O(2) quantum rotors on the stacked kagome lattice

Each site of the infinite stacked kagome lattice (kagome layers directly above one another) has a unit vector n with 2 components, whose squared angular momentum L² has levels l². A site has 4 in-plane bonds and 2 interlayer bonds.
H = ½ Σ L_i² − 0.1 Σ_in-plane n_i·n_j − 0.05 Σ_interlayer n_i·n_j.
Bound the ground-state energy per site, e.

Bounds are rounded outwards (lower ones down, upper ones up). Gaps come from the printed bounds.

Write the coupling as −¼n·γn, where the matrix γ has 0.2 on in-plane bonds and 0.1 on interlayer bonds. Then −1 ≤ γ ≤ 1, and dropping L² gives e ≥ −1/4. Next give each bond the share |γ_ij| of its ends' kinetic energy. Its ground state is rotation invariant, and there it is |γ_ij| times the pendulum L² − ½ cos θ, with cos θ = n_i·n_j, which is tridiagonal on the zonal harmonics C_l, since cos θ C_l = ½(C_(l+1) + C_|l−1|). Its off-diagonal entries are negative, so putting any positive numbers in place of the C_l bounds it by the least ratio of a row's value to its C_l. Successive ratios C_l/C_(l−1) = 0.228, 0.0647, 1, 1, … give at least −0.1141. The shares add up to ½ per site, so e ≥ −0.058.

Completing a square gives L_i² ≥ div F_i − F_i² for any tangent field F_i. For a matrix B = b(γ), let F_i be the part of (Bn)_i tangent to the sphere, and s = n_i·(Bn)_i. Then L_i² ≥ B_ii − s + s² − (Bn)_i², and s² − s ≥ −1/4. What is left of H is a quadratic form in unit vectors, which its extreme eigenvalue bounds, so
e ≥ ½ tr b − 1/8 − ½ max(b² + ½γ),
with the trace taken per site and the maximum over −1 ≤ γ ≤ 1. Closed walks, with steps u = 0.2 and v = 0.1, give tr γ² = 4u² + 2v² = 0.18, tr γ³ = 4u³ = 0.032, tr γ⁴ = 28u⁴ + 48u²v² + 6v⁴ = 0.0646, tr γ⁵ = 60u⁵ + 80u³v² = 0.0256 and tr γ⁶ = 264u⁶ + 840u⁴v² + 360u²v⁴ + 20v⁶ = 0.031796, while tr γ = 0.
b = 0.69 − 0.362γ has tr b = 0.69 and b² + ½γ = 0.4761 + 0.00044γ + 0.131044γ² ≤ 0.6076, so e ≥ −0.084.
b = 0.723 − 0.381γ − 0.176γ² has tr b = 0.69132 and b² + ½γ = 0.522729 − 0.050926γ − 0.109335γ² + 0.134112γ³ + 0.030976γ⁴ ≤ 0.5277, so e ≥ −0.044.
b = 0.719 − 0.352γ − 0.15γ² − 0.087γ³ has tr b ≈ 0.68922 and b² + ½γ = 0.516961 − 0.006176γ − 0.091796γ² − 0.019506γ³ + 0.083748γ⁴ + 0.0261γ⁵ + 0.007569γ⁶ ≤ 0.5171, so e ≥ −0.039.
The spherical model's b = √(0.5 − ½γ) has tr b ≥ 0.6860 by Gauss quadrature, so e ≥ −0.032, which is the spin-wave energy less 1/8.

From above, independent rotors with |ψ|² = exp(κ cos θ) have ⟨cos θ⟩ = m(κ) = I₁(κ)/I₀(κ) and energy (1/8)κm − ¼m². No κ that was tried goes below 0. Let h = ½γn. The Jastrow state |ψ|² = exp(½β Σ n·h) has, by parts, the energy ((1/8)β − ½)⟨n·h⟩. Take β = 1.8. Given the neighbours, n·h has the mean |h|m(β|h|). As m(x)/x falls, |h| ≤ 1/2, and ⟨h²⟩ ≥ 0.045 by Griffiths' inequality, ⟨n·h⟩ ≥ 0.09m(0.9) ≥ 0.03688, and e ≤ −0.010. If |ψ|² is the distribution of the directions of correlated Gaussian vectors, the bound is only −0.007.

The table collects the lower bounds, by the degree of b. Gaps to −0.010 are relative to the best trial state's |e|, 0.010.
method | e ≥ | gap | seconds
single bonds | −0.058 | 480% | –
degree 1 | −0.084 | 740% | 0.005
degree 2 | −0.044 | 340% | 0.01
degree 3 | −0.039 | 290% | 0.01
degree 5 | −0.034 | 240% | 0.02
degree 8 | −0.033 | 230% | 0.05
square root | −0.032 | 220% | 0.1
So −0.032 ≤ e ≤ −0.010. Second-order perturbation theory gives −(2 × 0.01 + 0.0025)/2 ≈ −0.011, which isn't excluded. Spin waves give −1/4 + 1/2 × 0.686 ≈ 0.09, above a trial state.

With N components, the coupling scaled as N(N − 1), and the better lower bound's gap relative to the size of the upper bound:
N | factor | e ≥ (bonds) | e ≥ (square root) | e ≤ | state | gap
3 | 3 | −0.1682 | −0.0617 | −0.0299 | Jastrow | 106%
5 | 10 | −0.550 | −0.161 | −0.100 | Gaussian | 61%
9 | 36 | −1.945 | −0.511 | −0.398 | Gaussian | 28%
16 | 120 | −6.441 | −1.603 | −1.395 | Gaussian | 15%
32 | 496 | −26.43 | −6.39 | −5.96 | Gaussian | 7.2%